Twelve quantum particles joined as a prism on a ring of six: bounds from springs

Twelve distinguishable particles of mass 1, except that number 12 has mass 10, move in the three-dimensional continuum at zero total momentum. They are bonded along 1–2, 1–6, 1–7, 2–3, 2–8, 3–4, 3–9, 4–5, 4–10, 5–6, 5–11, 6–12, 7–8, 7–12, 8–9, 9–10, 10–11, 11–12, and H = Σpᵢ²/2mᵢ + Σ_bonds v(r), with ħ = 1. Bound the ground-state energy E for v = −1/√r and v = r⁶.

Bounds are rounded outwards (lower ones down, upper ones up), and the constants in their formulas in the safe direction. Percentages come from the printed numbers.

If the kinetic energy is at least Σap², with each p conjugate to its bond, then E is at least the sum of the lowest levels e(a) of ap² + v. The naive split divides each particle's 1/2m equally among its bonds. Any springs kr²/2 on the bonds give a split that wastes nothing: if their ground state has ⟨r²⟩ = (3/2)D on a bond, then a = kD²/2 and p = Σₗ⟨rₗ·r⟩pₗ/⟨r²⟩ (optimized Hall–Post). In the tables D, a and e are rounded down in turn, and sums count each bond of a row. For k = 1 the normal modes' z = ω² solve (z − 1)(z − 3)³(z − 5)(10z⁶ − 183z⁵ + 1291z⁴ − 4407z³ + 7447z² − 5598z + 1260) = 0, and are 0.375, 1, 1.48, 2.24, 3, 3, 3, 3.79, 4.59, 5, 5.82, so Σω = ΣD ≈ 18.26.
bonds | naive a | D | a
1–2, 4–5 | 1/6 + 1/6 = 1/3 | 1.07550 | 0.57835
1–6, 5–6 | 1/6 + 1/6 = 1/3 | 1.07203 | 0.57462
1–7, 5–11 | 1/6 + 1/6 = 1/3 | 1.05015 | 0.55140
2–3, 3–4 | 1/6 + 1/6 = 1/3 | 1.07767 | 0.58068
2–8, 4–10 | 1/6 + 1/6 = 1/3 | 1.05462 | 0.55611
3–9 | 1/6 + 1/6 = 1/3 | 1.05479 | 0.55629
6–12 | 1/6 + 1/60 = 11/60 | 0.74004 | 0.27382
7–8, 10–11 | 1/6 + 1/6 = 1/3 | 1.06771 | 0.57000
7–12, 11–12 | 1/6 + 1/60 = 11/60 | 0.75787 | 0.28718
8–9, 9–10 | 1/6 + 1/6 = 1/3 | 1.07735 | 0.58034

For v = −1/√r, scaling gives e(a) ≥ −0.438042/a^(1/3). The best springs obey k ∝ 1/D^(5/4), solved by iteration (0.2 s) and rounded.
bond | naive e | e at k = 1 | tuned k | D | a | e
1–2 (×2) | −0.6318 | −0.5258 | 0.45 | 1.5753 | 0.5583 | −0.5320
1–6 (×2) | −0.6318 | −0.5269 | 0.51 | 1.4327 | 0.5234 | −0.5436
1–7 (×2) | −0.6318 | −0.5342 | 0.52 | 1.4082 | 0.5155 | −0.5464
2–3 (×2) | −0.6318 | −0.5251 | 0.44 | 1.6106 | 0.5706 | −0.5282
2–8 (×2) | −0.6318 | −0.5327 | 0.46 | 1.5508 | 0.5531 | −0.5337
3–9 | −0.6318 | −0.5327 | 0.45 | 1.5734 | 0.5570 | −0.5324
6–12 | −0.7711 | −0.6746 | 1 | 0.8340 | 0.3477 | −0.6230
7–8 (×2) | −0.6318 | −0.5284 | 0.49 | 1.4789 | 0.5358 | −0.5394
7–12 (×2) | −0.7711 | −0.6640 | 0.96 | 0.8619 | 0.3565 | −0.6178
8–9 (×2) | −0.6318 | −0.5252 | 0.45 | 1.5876 | 0.5671 | −0.5293
Summing over bonds gives E ≥ −11.7903 (naive), −9.9319 (k = 1) and −9.8962 (tuned k). Parabolas α + 0.0745 kr²/2 that touch v lie above it, so envelope theory gives Σα + (3/2)Σω ≤ −13.5746 + 19.8950 × √0.0745, and E ≤ −8.1443. A Gaussian with variances sD has ⟨H⟩ ≤ 4.9738/s − 14.299/s^(1/4), so E ≤ −9.6062 at s = 1.55. Write it as exp(−ρ²/4s). Any function of this hyperradius ρ sees at most −0.60289∇² − 33.943/√ρ in 33 dimensions, the operator that reproduces those terms, so E ≤ −9.6348.
Thus −9.8962 ≤ E ≤ −9.6348. Relative to the best upper bound, the three splits fall short by 22%, 3.1% and 2.7%, and the envelope misses by 15%. Tuning the springs closes 12% of the gap left at k = 1.

For v = r⁶, scaling gives e(a) ≥ 4.33859 a^(3/4). The best springs obey k ∝ D², solved by iteration (0.2 s) and rounded.
bond | naive e | e at k = 1 | tuned k | D | a | e
1–2 (×2) | 1.903 | 2.8773 | 0.97 | 1.09301 | 0.57941 | 2.8812
1–6 (×2) | 1.903 | 2.8634 | 1 | 1.10746 | 0.61323 | 3.0065
1–7 (×2) | 1.903 | 2.7761 | 0.97 | 1.09137 | 0.57767 | 2.8748
2–3 (×2) | 1.903 | 2.8860 | 0.98 | 1.09333 | 0.58573 | 2.9048
2–8 (×2) | 1.903 | 2.7939 | 0.95 | 1.07663 | 0.55058 | 2.7730
3–9 | 1.903 | 2.7946 | 0.95 | 1.07593 | 0.54987 | 2.7704
6–12 | 1.215 | 1.6422 | 0.6 | 0.85862 | 0.22116 | 1.3991
7–8 (×2) | 1.903 | 2.8461 | 0.99 | 1.09874 | 0.59757 | 2.9487
7–12 (×2) | 1.215 | 1.7020 | 0.63 | 0.87567 | 0.24154 | 1.4948
8–9 (×2) | 1.903 | 2.8847 | 0.98 | 1.09469 | 0.58718 | 2.9102
Summing over bonds gives E ≥ 32.190 (naive), 47.6958 (k = 1) and 47.7575 (tuned k). Parabolas α + 4.06 kr²/2 that touch v lie below it, so envelope theory gives Σα + (3/2)Σω ≥ −17.718 + 26.404 × √4.06, and E ≥ 35.484. A Gaussian with variances sD has ⟨H⟩ ≤ 6.6012/s + 2261.3 s³, so E ≤ 49.835 at s = 0.177. Functions of its hyperradius see at most −0.80015∇² + 0.052915 ρ⁶ in 33 dimensions, so E ≤ 49.481.
Thus 47.7575 ≤ E ≤ 49.481. Relative to the best upper bound, the three splits fall short by 35%, 3.6% and 3.5%, and the envelope misses by 28%. Tuning the springs closes 3% of the gap left at k = 1.